Anderson's cluster bound for the Ising model in a tilted field on the infinite square lattice

Each site is bonded to its four nearest neighbours. With Pauli matrices, H = Σ J ZᵢZⱼ − Σ h Xᵢ − Σ b Zᵢ. Enclose the ground-state energy per site, e₀, for
  (a) J = −1; h = 3; b = 1
  (b) J = −1; h = 5; b = 1

Bounds are rounded outwards (lower ones down, upper ones up). Percentages come from the rounded numbers as printed.

(a) The lattice contains a square, with bonds 1–2, 1–4, 2–3, 3–4. Let K be the same model on this cluster, with J = −2; h = 3; b = 1. Its couplings total ΣJ = −8, Σh = 12, Σb = 4, which is what H has for 4 sites, counting half of each bond at a site. The lattice's symmetries reach every site and every bond, so all copies of K add up to a multiple of H. Hence e₀ is at least K's lowest level divided by that number of sites.

No off-diagonal element is positive, so by Perron–Frobenius some ground state is nonnegative and has every symmetry. Up to the site permutations (1 2 3 4) and (1 3), the amplitudes (with their weights) are ψ₁ on ↑↑↑↑ (1), ψ₂ on ↓↑↑↑ (4), ψ₃ on ↓↓↑↑ (4), ψ₄ on ↓↑↓↑ (2), ψ₅ on ↓↓↓↑ (4), ψ₆ on ↓↓↓↓ (1). The weight w counts the configurations that share an amplitude. K is symmetric for the squared norm Σ wψ², and ⟨K⟩ = Σ wψ(Kψ)/Σ wψ². On the amplitudes, K acts as
  (Kψ)₁ = −12ψ₁ − 12ψ₂
  (Kψ)₂ = −3ψ₁ − 2ψ₂ − 6ψ₃ − 3ψ₄
  (Kψ)₃ = −6ψ₂ − 6ψ₅
  (Kψ)₄ = −6ψ₂ + 8ψ₄ − 6ψ₅
  (Kψ)₅ = −6ψ₃ − 3ψ₄ + 2ψ₅ − 3ψ₆
  (Kψ)₆ = −12ψ₅ − 4ψ₆
For any positive ψ, the lowest level is a weighted average of the entry-by-entry ratios Kψ/ψ, as the overlap of ψ with that nonnegative ground state shows. So the least ratio is a lower bound (Barta). ψ = (97, 30, 15, 10, 9, 10) gives Kψ = (−1524, −471, −234, −154, −132, −148), so e₀ ≥ (−1524/97)/4 = −381/97 ≥ −3.9279.

For an upper bound, give every site the unnormalized amplitudes (3, 1) on ↑, ↓, with ⟨Z⟩ = 4/5 and ⟨X⟩ = 3/5. With 2 bonds per site, e₀ ≤ −2·(4/5)·(4/5) − 3·(3/5) − 4/5 = −3.88.

Hence −3.9279 ≤ e₀ ≤ −3.88, a gap of 1.2% of the trial energy's depth below the spectrum's mean (at 0).

(b) The lattice contains a square, with bonds 1–2, 1–4, 2–3, 3–4. Let K be the same model on this cluster, with J = −2; h = 5; b = 1. Its couplings total ΣJ = −8, Σh = 20, Σb = 4, which is what H has for 4 sites.

Now
  (Kψ)₁ = −12ψ₁ − 20ψ₂
  (Kψ)₂ = −5ψ₁ − 2ψ₂ − 10ψ₃ − 5ψ₄
  (Kψ)₃ = −10ψ₂ − 10ψ₅
  (Kψ)₄ = −10ψ₂ + 8ψ₄ − 10ψ₅
  (Kψ)₅ = −10ψ₃ − 5ψ₄ + 2ψ₅ − 5ψ₆
  (Kψ)₆ = −20ψ₅ − 4ψ₆
ψ = (77, 38, 27, 20, 21, 24) gives Kψ = (−1684, −831, −590, −430, −448, −516), so e₀ ≥ (−1684/77)/4 = −421/77 ≥ −5.4676.

For an upper bound, give every site the unnormalized amplitudes (7, 4) on ↑, ↓, with ⟨Z⟩ = 33/65 and ⟨X⟩ = 56/65. With 2 bonds per site, e₀ ≤ −2·(33/65)·(33/65) − 5·(56/65) − 33/65 ≤ −5.3308.

Hence −5.4676 ≤ e₀ ≤ −5.3308, a gap of 2.6% of the trial energy's depth below the spectrum's mean (at 0).